Barta's bound for the Heisenberg model on a ring of 16

For 16 spins 1/2, H = Σ Sᵢ·Sⱼ over 16 bonds: 1–2, 1–16, 2–3, 3–4, 4–5, 5–6, 6–7, 7–8, 8–9, 9–10, 10–11, 11–12, 12–13, 13–14, 14–15, 15–16. Bound the lowest energy E with total Sᶻ = 0, and the step from E to the lowest energy with Sᶻ = 1.

Bounds are rounded outwards (lower ones down, upper ones up) unless marked “about”. Errors and the step's range come from the printed bounds.

Rotating the sublattice {1,3,5,7,9,11,13,15} by π about z (Marshall) makes every exchange element −1/2, so E ≥ min Hψ/ψ for any ψ > 0 on the 12,870 configurations with 8 spins down. By Lieb–Mattis the ground state has spin (8 − 8)/2 = 0, so E is its energy. If a counts antiparallel bonds, ψ = 1 has Hψ/ψ = 4 − a. As a is at most 16 and averages 16×2×8×8/(16×15) = 128/15, −12 ≤ E ≤ −4.533.

Take ψ = tᵃ with t = 1.41. Exchanging an antiparallel bond's spins adds −½t^(the change in a) to the diagonal energy. The worst configuration at each a:
a | configurations | down spins of the worst | Hψ/ψ
16 | 2 | {1,3,5,7,9,11,13,15} | −4 − ½(16t⁻²) ≥ −8.024
14 | 112 | {1,2,4,6,8,10,12,14} | −3 − ½(t² + 2 + 11t⁻²) ≥ −7.761
12 | 1176 | {1,2,5,6,8,10,12,14} | −2 − ½(3t² + 2 + 7t⁻²) ≥ −7.743
10 | 3920 | {1,2,5,6,9,10,12,14} | −1 − ½(5t² + 2 + 3t⁻²) ≥ −7.725
8 | 4900 | {1,2,5,6,9,10,13,14} | −½(8t²) ≥ −7.953
6 | 2352 | {1,2,3,4,7,8,11,12} | 1 − ½(6t²) ≥ −4.965
4 | 392 | {1…6,9,10} | 2 − ½(4t²) ≥ −1.977
2 | 16 | {1…8} | 3 − ½(2t²) ≥ 1.011
So E ≥ −8.024. Raising t worsens the row a = 8, and lowering it a = 16. Numerically, those values of a hold 1.0% and 7.4% of the true state's weight.

For comparison, H is the sum of the stars of 2 bonds around {1,3,5,7,9,11,13,15}, with the minima −(2 + 2)/4, so E ≥ −8×1 = −8.

The eigenvector certifies −7.14230 ≤ E ≤ −7.14229. Barta's and Rayleigh's bounds, each optimized, with parameters counted after symmetry and errors relative to that upper end:
  tᵃ (1 parameter): −8.001 (12%) and −6.846 (4.1%)
  + pairs at distance 2 (2 parameters): −8.001 (12%) and −6.998 (2.0%)
  + all pairs (7 parameters, 0.1 s): −7.256 (1.6%) and −7.1393 (0.042%)
Rayleigh's best t is about 1.752, and at its unrounded value Barta's bound is about −12.3.

With 7 spins down, such functions give [−6.966, −6.8701]. So by them alone the singlet–triplet gap lies between −6.966 + 7.1393 = 0.1733 and −6.8701 + 7.256 = 0.3859. That sector's eigenvector certifies [−6.87211, −6.87210], and the two eigenvectors narrow the difference to [0.27018, 0.2702].